Closed-form bounds for a Möbius ladder with 7 rungs in the Hubbard model

The 14 sites have one orbital each, and the 21 bonds are 1–2–…–14, 1–8, 1–14, 2–9, 3–10, 4–11, 5–12, 6–13 and 7–14. The Hamiltonian is H = −t Σ hᵢⱼ + U Σ nᵢ↑nᵢ↓, where hᵢⱼ = Σσ (c†ᵢσ cⱼσ + h.c.) hops along a bond. Here t = 1 and U = 2, so energies are in units of t.

We bracket E₀, the lowest energy of this finite lattice model with 14 electrons, from the bond graph and its spectrum. Working figures are rounded, while bounds come from interval arithmetic.

Bounds are rounded outwards (lower ones down, upper ones up), and working figures to the nearest. Gaps and percentages come from the printed bounds, and a percentage after “at least” is rounded down.

The graph is bipartite, with the seven sites 1, 3, 5, 7, 9, 11 and 13 on one sublattice and seven on the other, so by Lieb's theorem the ground state has spin 0. Its adjacency matrix A has no zero eigenvalues, and the eigenvalues are ±x, where y = x² solves y⁷ − 21y⁶ + 154y⁵ − 476y⁴ + 595y³ − 343y² + 91y − 9 = 0. So x = 3, 2.2470 (twice), 0.8019 (twice) and 0.5550 (twice). Dropping the repulsion gives E₀ ≥ −2Σx ≥ −20.416.

At half filling the repulsion equals Σ(nᵢ − 1)². Give each site all of its repulsion and half of each hop. Its d neighbours act as one orbital with hopping √d/2, so that star's lowest energy is 0.5 − √(0.25 + d). With 14 of degree 3, E₀ ≥ −14×1.3028 = −18.2392.

Langer and Mattis's bound splits H − 7 by spin, into two copies of Tσ + 0.5Σsᵢ(nᵢσ − ½), where Tσ is one spin's hopping and sᵢ = 2nᵢ,−σ − 1 = ±1 is conserved. With s the diagonal matrix of those signs, each is at least −½tr√(A² + 0.25 − 0.5(As + sA)). Changing sign on one sublattice reverses only the last term, so by concavity it can be dropped:
E₀ ≥ 7 − tr√(A² + 0.25) ≈ 7 − 2(3.0414 + 2×2.3020 + 2×0.9450 + 2×0.7470) = −15.0588, and the certified bound is E₀ ≥ −15.059.

Counting closed walks avoids the eigenvalues. From tr A² = 42, Jensen's inequality gives E₀ ≥ 7 − 14√(3 + 0.25) ≥ −18.239. The graph has 21 bonds, 42 two-bond paths, 84 three-bond paths, 14 three-armed stars, seven 4-cycles, 28 tailed 4-cycles and seven 6-cycles, so tr A⁴ = 2×21 + 4×42 + 8×7 = 266 and tr A⁶ = 2×21 + 12×42 + 6×84 + 12×14 + 48×7 + 12×28 + 12×7 = 1974. The Gauss rule with these moments of y = x² has nodes at the roots of 5y² − 42y + 31, 0.818 and 7.582, with weights 9.484 and 4.516. It can only overestimate √(y + 0.25), whose fourth derivative is negative, so E₀ ≥ −15.440, which recovers 88% of the 3.180 that Jensen lost.

For upper bounds, let the two spins fill the negative levels of −A with opposite staggered potentials ±Δ. At Δ = 0.2, with ω = √(x² + Δ²), each eigenvalue ±x contributes −x²/ω to the hopping energy and Δ/ω to the total staggered moment.

x | eigenvalues | ω | x²/ω | Δ/ω
3.0000 | 2 | 3.0067 | 2.9933 | 0.0665
2.2470 | 4 | 2.2559 | 2.2381 | 0.0887
0.8019 | 4 | 0.8265 | 0.7780 | 0.2420
0.5550 | 4 | 0.5899 | 0.5222 | 0.3390

The hopping energy is −20.1398, and the moment per site is m = 0.20084. Each site's double occupancy is (1 − mᵢ²)/4, and uneven moments only lower the total, so this spin-density wave's repulsion is at most 7(1 − m²) ≈ 6.7176, and E₀ ≤ −13.422.

The free determinant Φ can also be mixed with Σ(nᵢ↑ − ½)(nᵢ↓ − ½)Φ. Φ's bond orders pᵢⱼ = (sign A)ᵢⱼ are 0.515 (1–2) and 0.429 (1–8) up to symmetry. Before rounding, they have Σp⁴ = 1.449 over all pairs and Σp³ = 2.462 over bonds. By Wick's theorem the new state has norm² v = (14 + 2×1.449)/16 = 1.056, and lies (20.416 + 2×2.462)/(4v) = 5.999 above Φ. This two-state mixture has about −13.416 + 2.9995 − √(2.9995² + 4v), and gives E₀ ≤ −14.052.

With the two-state mixture, −15.059 ≤ E₀ ≤ −14.052, a gap of 7.2% of that state's binding energy from separate sites. A matrix-product state of bond dimension 200 reaches −14.108, so at least 5% of that gap is on the upper side. The ground state is also a trial state at any other U′, with energy E₀ + (U′ − 2)D, where D = Σ⟨nᵢ↑nᵢ↓⟩. Langer and Mattis's bound is −18.779 at U′ = 0.5 and −11.254 at U′ = 4.5, so (−11.254 + 14.108)/2.5 ≤ D ≤ (−14.108 + 18.779)/1.5. The mean double occupancy D/14 therefore lies between 0.081 and 0.223.